The third electron miniband of a CdZnSe/ZnSe superlattice with six layers in 23 nm

At zero in-plane momentum, an electron's envelope u(z) has H = −(d/dz) p (d/dz) + V, with p = (38.1/m) meV nm² for a relative mass m. These model layers repeat without end:

layer | material | d (nm) | V (meV) | m
1 | ZnSe | 2 | 250 | 0.16
2 | Cd0.3Zn0.7Se | 7 | 0 | 0.14
3 | ZnSe | 1 | 250 | 0.16
4 | Cd0.3Zn0.7Se | 4 | 0 | 0.14
5 | ZnSe | 2 | 250 | 0.16
6 | Cd0.3Zn0.7Se | 7 | 0 | 0.14

Enclose miniband 3 for all Bloch vectors, in meV.

All bounds are rounded outwards (lower ones down, upper ones up). Widths, gaps and percentages come from the printed bounds.

A free (Neumann) cut lets u jump, so it can only lower the levels. A hard (Dirichlet) one forces u = 0, and can only raise them. Neither leaves any dependence on the Bloch vector. Cutting all six interfaces leaves boxes with levels V + p(jπ/d)², from j = 0 if free and j = 1 if hard. Here p ≈ 238.13, 272, 238.13, 272, 238.13, 272 and pπ²/d² ≈ 588, 54.8, 2350, 168, 588, 54.8. Rounded outwards, the free levels start 0, 0, 0, 54 and the hard ones 55, 55, 168, 220.

Cutting through the middles of layers 1, 3 and 5 leaves three wells.

between layers | lowest free levels ≥ | lowest hard levels ≤
1 and 3 | 23.5, 98.4 | 38.2, 152.7
3 and 5 | 46.7, 201.0 | 92.6, 369.5
5 and 1 | 27.2, 106.2 | 35.4, 141.1

Sorted, these put miniband 3 in [46.7, 92.6] and miniband 4 above 98.4, which proves a gap between them.

Each level is certified by a count. A layer's solution with end values u and w gives ⟨H − E⟩ = a(u² + w²) − 2buw, where q = √(|E − V|/p), a = pq cot qd and b = pq/sin qd (hyperbolic if E < V). Adding these forms gives an exact Schur complement, a cyclic matrix in which neighbouring interfaces couple by −b (the last by +b if u is antiperiodic). So the levels below E number Σ ⌊qd/π⌋, over layers with E > V, plus that matrix's negative pivots (Wittrick–Williams).

By Floquet theory the bottom of miniband 3 is the third periodic level. At E = 64.4, with p and q unrounded in the later columns:

layer | E − V | q | qd | a | b
1 | −185.6 | 0.8828 | 1.766 | 222.90 | 74.09
2 | 64.4 | 0.4865 | 3.405 | 490.52 | −508.07
3 | −185.6 | 0.8828 | 0.883 | 297.00 | 209.79
4 | 64.4 | 0.4865 | 1.946 | −52.12 | 142.27
5 | −185.6 | 0.8828 | 1.766 | 222.90 | 74.09
6 | 64.4 | 0.4865 | 3.405 | 490.52 | −508.07

From the interface before layer 1, the diagonal is 713.42, 713.42, 787.52, 244.88, 170.78, 713.42 and the corner entry 508.07. These rounded entries have pivots 713, 706, 422, 141, 26.7, 16.7, of the same signs as the exact ones, so the count is 2 + 0 = 2 and the bottom is above 64.4.

The top of miniband 3 is the third antiperiodic level. At E = 65.8:

layer | E − V | q | qd | a | b
1 | −184.2 | 0.8795 | 1.759 | 222.236 | 74.339
2 | 65.8 | 0.4917 | 3.442 | 431.951 | −452.204
3 | −184.2 | 0.8795 | 0.880 | 296.575 | 209.986
4 | 65.8 | 0.4917 | 1.967 | −55.958 | 145.046
5 | −184.2 | 0.8795 | 1.759 | 222.236 | 74.339
6 | 65.8 | 0.4917 | 3.442 | 431.951 | −452.204

From the interface before layer 1, the diagonal is 654.187, 654.187, 728.526, 240.617, 166.278, 654.187 and the corner entry −452.204. These rounded entries have pivots 654, 646, 412, 134, 8.8, −6.5, of the same signs as the exact ones, so the count is 2 + 1 = 3 and the top is below 65.8.

Bisecting on the same count gives the levels for each choice of cut:

cut at | bottom ≥ | top ≤ | excess over the last row's width | time
every interface | 0 | 168 | 1.3×10⁴% | –
every barrier | 46.7 | 92.6 | 3431% | 0.5 s
middle of layer 1 only | 64.22 | 66.07 | 42% | 0.1 s on average
middle of layer 2 only | 33.8 | 110.2 | 5777% | –
middle of layer 3 only | 51.4 | 81.7 | 2231% | –
middle of layer 4 only | 63.8 | 110.9 | 3523% | –
middle of layer 5 only | 59.9 | 70.8 | 738% | –
middle of layer 6 only | 32.9 | 111.4 | 5938% | –
no cut | 64.49 | 65.79 | – | 80 ms

The free cut in layer 3 loses about 13 at the bottom. Adding γu² just after it and subtracting γu² just before it changes nothing in the uncut crystal, but makes the bound 59.97 at γ = 80, 64.49 at γ = 160 and 45.56 at γ = 320 meV nm. These γ are chosen from the uncut crystal's edge state, as about half, once and twice its p(du/dz)/u ≈ 159 there.

With no cut, the bottom is also at most 64.50 and the top at least 65.78, so the width lies in [1.28, 1.30]. Miniband 2 ends in [32.57, 32.58], so the gap below lies in [31.91, 31.93]. Miniband 4 starts in [112.07, 112.08], so the gap above lies in [46.28, 46.30].